Making a bootstrap see the offset charge of a circuit of four Josephson junctions on three islands

Superconducting islands 1, 2 and 3 and the ground, 0, are joined by the junctions 1–0, 1–2 (area 0.5, flux phase π), 2–0 and 2–3. A junction of the default area, 1, has capacitance C and Josephson energy 0.25, in units of e²/2C. A further capacitance 2C joins 1–3. H = 4(n − g)ᵀc⁻¹(n − g) + V, where c is the capacitance matrix in units of C, nⱼ = −i ∂/∂φⱼ counts Cooper pairs, with no cut-off, the offset charges are g = (0.5, 0, 0.5), and
  V = −0.25 cos φ₁ − 0.25 cos φ₂ + 0.125 cos(φ₁ − φ₂) − 0.25 cos(φ₂ − φ₃).
Bound the ground energy E₀.

Bounds, including those on the charging energy, ε and the shift, are rounded outwards (lower ones down, upper ones up). Gaps and percentages come from the printed numbers.

Here c = [3.5, −0.5, −2; −0.5, 2.5, −1; −2, −1, 3], so the charging energy at g = 0 is 2.6n₁² + 2.8n₁n₂ + 4.4n₁n₃ + 2.6n₂² + 3.6n₂n₃ + 3.4n₃². With the offsets it is 2.6n₁² + 2.8n₁n₂ + 4.4n₁n₃ + 2.6n₂² + 3.6n₂n₃ + 3.4n₃² − 4.8n₁ − 3.2n₂ − 5.6n₃ + 2.6. With uⱼ = exp(iφⱼ), n − g has the same commutators as n, so squares alone can't prove more than the ground energy at g = 0. But charges are integers, which makes each of these products P nonnegative:
  n₁(n₁ − 1), n₂(n₂ − 1), n₃(n₃ − 1), (n₁ + n₂)(n₁ + n₂ − 1), (n₁ + n₃ − 1)(n₁ + n₃ − 2), (n₂ + n₃)(n₂ + n₃ − 1), (n₁ − n₃)(n₁ − n₃ − 1), (n₁ − n₂)(n₁ − n₂ − 1), (n₂ − n₃)(n₂ − n₃ + 1), (n₁ + n₂ + n₃ − 1)(n₁ + n₂ + n₃ − 2)

Subtracting
  0.4n₁(n₁ − 1) + 0.7n₃(n₃ − 1) + 0.4(n₂ + n₃)(n₂ + n₃ − 1)
leaves the charging energy 2.2n₁² + 2.8n₁n₂ + 4.4n₁n₃ + 2.2n₂² + 2.8n₂n₃ + 2.3n₃² − 4.4n₁ − 2.8n₂ − 4.5n₃ + 2.6, which is at least 0.375 for all real n. Its offset can only raise the energy, so E₀ ≥ 0.375 + min ε, where ε is the local energy of any exp F under 2.2n₁² + 2.8n₁n₂ + 4.4n₁n₃ + 2.2n₂² + 2.8n₂n₃ + 2.3n₃² + V. Take
  F = 0.1 cos φ₁ + 0.1 cos φ₂ − 0.06 cos(φ₁ − φ₂) + 0.13 cos(φ₂ − φ₃)
  ∂₁F = −0.1 sin φ₁ + 0.06 sin(φ₁ − φ₂)
  ∂₂F = −0.1 sin φ₂ − 0.06 sin(φ₁ − φ₂) − 0.13 sin(φ₂ − φ₃)
  ∂₃F = 0.13 sin(φ₂ − φ₃)
  ε = −0.039245 − 0.0252 cos φ₁ − 0.0252 cos φ₂ − 0.0104 cos φ₃ + 0.011 cos 2φ₁ + 0.014 cos(φ₁ + φ₂) + 0.01248 cos(φ₁ − φ₃) + 0.015 cos(φ₁ − φ₂) + 0.011 cos 2φ₂ − 0.029 cos(φ₂ − φ₃) − 0.0048 cos(2φ₁ − φ₂) − 0.0104 cos(φ₁ + φ₂ − φ₃) + 0.0104 cos(φ₁ − φ₂ + φ₃) − 0.0048 cos(φ₁ − 2φ₂) + 0.0104 cos(2φ₂ − φ₃) + 0.00288 cos(2φ₁ − 2φ₂) − 0.01248 cos(φ₁ − 2φ₂ + φ₃) + 0.014365 cos(2φ₂ − 2φ₃)
A sum of squares proves ε ≥ −0.122, so E₀ ≥ 0.253. On the charge states (0, −1, 1), (0, 0, 1), (0, 1, 0), (1, −1, 1), (1, 0, 0), (1, 0, 1),
  H = [2.6, −0.125, 0, −0.125, 0, 0; −0.125, 0.4, −0.125, 0.0625, 0, −0.125; 0, −0.125, 2, 0, 0.0625, 0; −0.125, 0.0625, 0, 2, −0.125, −0.125; 0, 0, 0.0625, −0.125, 0.4, 0; 0, −0.125, 0, −0.125, 0, 2.6],
and the vector (0.05, 1, 0.1, −0.07, −0.5, 0.05) gives E₀ ≤ 0.371.

Level L imposes ⟨O†O⟩ ≥ 0 on products of up to L of V's exponentials, or up to L − 1 and one charge, and ⟨O†PO⟩ ≥ 0 on products of up to L − 1. The duals are checked exactly. The gap is the distance to the best upper bound, relative to the shift E₀(g) − E₀(0) ≈ 0.391.

L | free moments | lower bound without P | with P | gap | seconds
1 | 38 | −0.076 | 0.286 | 0.17 | 0.06
2 | 340 | −0.03855 | 0.35180 | 0.0018 | 8

A trial state with all |nⱼ| ≤ 9 gives E₀ ≤ 0.35249. At g = 0, the last bound without P and a similar trial state put E₀(0) in [−0.03855, −0.03845], so the shift lies in [0.39025, 0.39104].

kept at level 2 (selected cases) | lower bound | part of the full gain
no P | −0.0386 | 0%
only ⟨P⟩ ≥ 0 | 0.3409 | 97.2%
only single islands' P | 0.3380 | 96.5%
only P = n₁(n₁ − 1) | 0.2360 | 70.3%
only P = n₂(n₂ − 1) | −0.0386 | 0%
only P = n₃(n₃ − 1) | 0.2766 | 80.7%
only P = (n₁ + n₂)(n₁ + n₂ − 1) | 0.1411 | 46.0%
only P = (n₁ + n₃ − 1)(n₁ + n₃ − 2) | −0.0386 | 0%
only P = (n₂ + n₃)(n₂ + n₃ − 1) | 0.2360 | 70.3%
only P = (n₁ + n₂ + n₃ − 1)(n₁ + n₂ + n₃ − 2) | −0.0386 | 0%
everything | 0.3518 | 100%

The last optimum without P has ⟨n⟩ = g, and its least ⟨P⟩ is ⟨n₁(n₁ − 1)⟩ = −0.24, which no integer charge allows.

As the first offset varies, with the products P shifted to follow it:

g₁ | E₀, from level 2 and a trial state
0 | [0.7401, 0.7450]
0.1 | [0.59646, 0.59714]
0.2 | [0.46413, 0.46457]
0.3 | [0.37899, 0.37934]
0.4 | [0.34334, 0.34367]